A bulk donor with uniaxial chiral spin–orbit coupling, in a Zeeman field

In effective atomic units, H = ½p² + 0.2(σ_xp_x + σ_yp_y) + σ_zp_z − ½σ_z − 1/r, with Pauli matrices σ. Enclose E, the lowest level with J_z = L_z + σ_z/2 = −3/2, in the 3D continuum.

Bounds are rounded outwards (lower ones down, upper ones up). Gaps and percentages come from the printed numbers.

Without the attraction, H₀ has the lowest band ½p² − √((0.2p_x)² + (0.2p_y)² + (p_z − 0.5)²). At its minimum the spin lies along the field, and the energy is E₀ = −1²/2 − 0.5 = −1.

Absorbing the coupling into a matrix gauge field costs at most (0.04 + 0.04 + 1)/2, so the diamagnetic inequality gives E ≥ −0.5 − 0.54 − 0.5 = −1.54. Giving 0.165p² to the attraction puts its lowest level in this sector, n = 2, at −0.125/0.33. Then the band of H₀ − 0.165p² starts at −1²/1.34 − 0.5 = −167/134. Together, E ≥ −1.62506. From above, the trial function r e^(−λr) with nℓ, m, spin = 2p, −1, ↓ has ⟨H⟩ = 0.5λ² − 0.5λ + 0.5, and λ = 0.5 gives E ≤ 0.375.

To prove E ≥ ε, show that H − ε has no negative eigenvalue. For a share t of the kinetic energy, write H − ε = [t(p² + λ²)/2 − 1/r] + W. The bracket is diagonal in the Sturmians, which are Coulomb functions with the common exponent λ and ⟨1/r⟩ = 1, here times i^ℓ. Its entries are tλn − 1, with n = radial nodes + ℓ + 1, so only the first few are negative. If W ≥ 0, then W ≥ WP(PWP)⁻¹PW for any projector P (Aronszajn), and with P on a few Sturmians that leaves a finite matrix. For one function φ, with w = ⟨s, Wφ⟩ on each Sturmian s, the determinant changes sign, so that one negative eigenvalue is lifted, if ⟨φ, Wφ⟩ + Σw²/(tλn − 1) < 0. Sturmians left out of a table have w = 0.

Take t = 0.27, λ = 1.3 and ε = −1.42. Then the band of H₀ − 0.135p² starts at −1²/1.46 − 0.5 = −173/146. That is at least ε + tλ²/2 = −1.19185, so W ≥ 0. For the single Sturmian φ with nℓ, m, spin = 2p, −1, ↓,
  Wφ = [1.898/r + 0.575 + 0.2(σ_xp_x + σ_yp_y) + σ_zp_z − ½σ_z]φ.
The table has each operator's element between s and φ at λ = 1. By scaling, w is their sum with the weights 0.575/1.3 ≈ 0.44231, 0.2, 1 and −0.5/1.3 ≈ −0.38462, plus 1.898 for s = φ.
s (nℓ, m, spin) | overlap | σ_xp_x + σ_yp_y | σ_zp_z | σ_z | w | tλn − 1 | w²/(tλn − 1)
2p, −1, ↓ | 2 | 0 | 0 | −2 | 3.552 | −0.298 | −42.34
3p, −1, ↓ | −1 | 0 | 0 | 1 | −0.8269 | 0.053 | 12.90
3d, −1, ↓ | 0 | 0 | −1 | 0 | −1.000 | 0.053 | 18.87
3d, −2, ↑ | 0 | 2 | 0 | 0 | 0.4000 | 0.053 | 3.019
The last column and ⟨φ, Wφ⟩ = 3.552 add up to −4.0 < 0. That lifts the bracket's only negative entry, so E ≥ −1.42.

Now P takes all Sturmians with n ≤ N. The upper bound is Rayleigh–Ritz's in the same shells, with its own λ, and both are checked in interval arithmetic.
N | functions | λ | t | lower | upper | gap/binding | seconds, given λ
2 | 1 | 1.4 | 0.25 | −1.42 | 0.4 | 32 | 0.009
3 | 4 | 1.3 | 0.21 | −1.32 | −0.55 | 14 | 0.009
4 | 9 | 1.3 | 0.17 | −1.25 | −0.71 | 9.5 | 0.009
6 | 25 | 1.3 | 0.13 | −1.19 | −0.90 | 5.1 | 0.01
8 | 49 | 1 | 0.13 | −1.140 | −0.984 | 2.7 | 0.01
11 | 100 | 1.2 | 0.079 | −1.106 | −1.031 | 1.3 | 0.02
15 | 196 | 1 | 0.073 | −1.080 | −1.0500 | 0.53 | 0.05
21 | 400 | 1 | 0.058 | −1.0605 | −1.0560 | 0.079 | 0.2
26 | 625 | 1 | 0.055 | −1.05723 | −1.05679 | 0.0077 | 0.5
The binding energy obeys 0.05679 ≤ E₀ − E ≤ 0.05723, and relative gaps use its lower end. The earlier lower bounds fall short of the best upper one by 851% (diamagnetic inequality), 1000% (shared kinetic energy) and 640% (one-function projection).

Perturbation theory from −1/8 adds 0.5 at first order, and −0.58 (ℓ = 2) at second order. Its total, −0.205, is above the best upper bound by 1500% of the binding energy.

Keeping only the lowest angular momenta, at N = 15 and the same λ, with t searched afresh:
max ℓ | its weight in ψ at N = 26 (uncertified) | lower | upper
1 | 3.5e-5 | −1.45 | 0.4
2 | 0.0057 | −1.33 | −0.55
3 | 0.0228 | −1.26 | −0.72
4 | 0.0493 | −1.21 | −0.83
5 | 0.0777 | −1.18 | −0.91

The best Ritz function's moments (uncertified), with the first trial's in brackets, are ⟨1/r⟩ ≈ 0.115 (0.250), ⟨r⟩ ≈ 10.1 (5.00), ⟨σ_xp_x + σ_yp_y⟩ ≈ −0.0140 (0), ⟨σ_zp_z⟩ ≈ −0.997 (0) and ⟨σ_z⟩ ≈ 0.999 (−1.00).

Other levels, bounded the same way:
sector | level | lower | upper | level − E ≥ | ≤
J_z = 1/2 | 1 | −1.507556 | −1.507553 | −0.450766 | −0.450323
J_z = −1/2 | 1 | −1.128278 | −1.128268 | −0.071488 | −0.071038
J_z = 3/2 | 1 | −1.127676 | −1.127671 | −0.070886 | −0.070441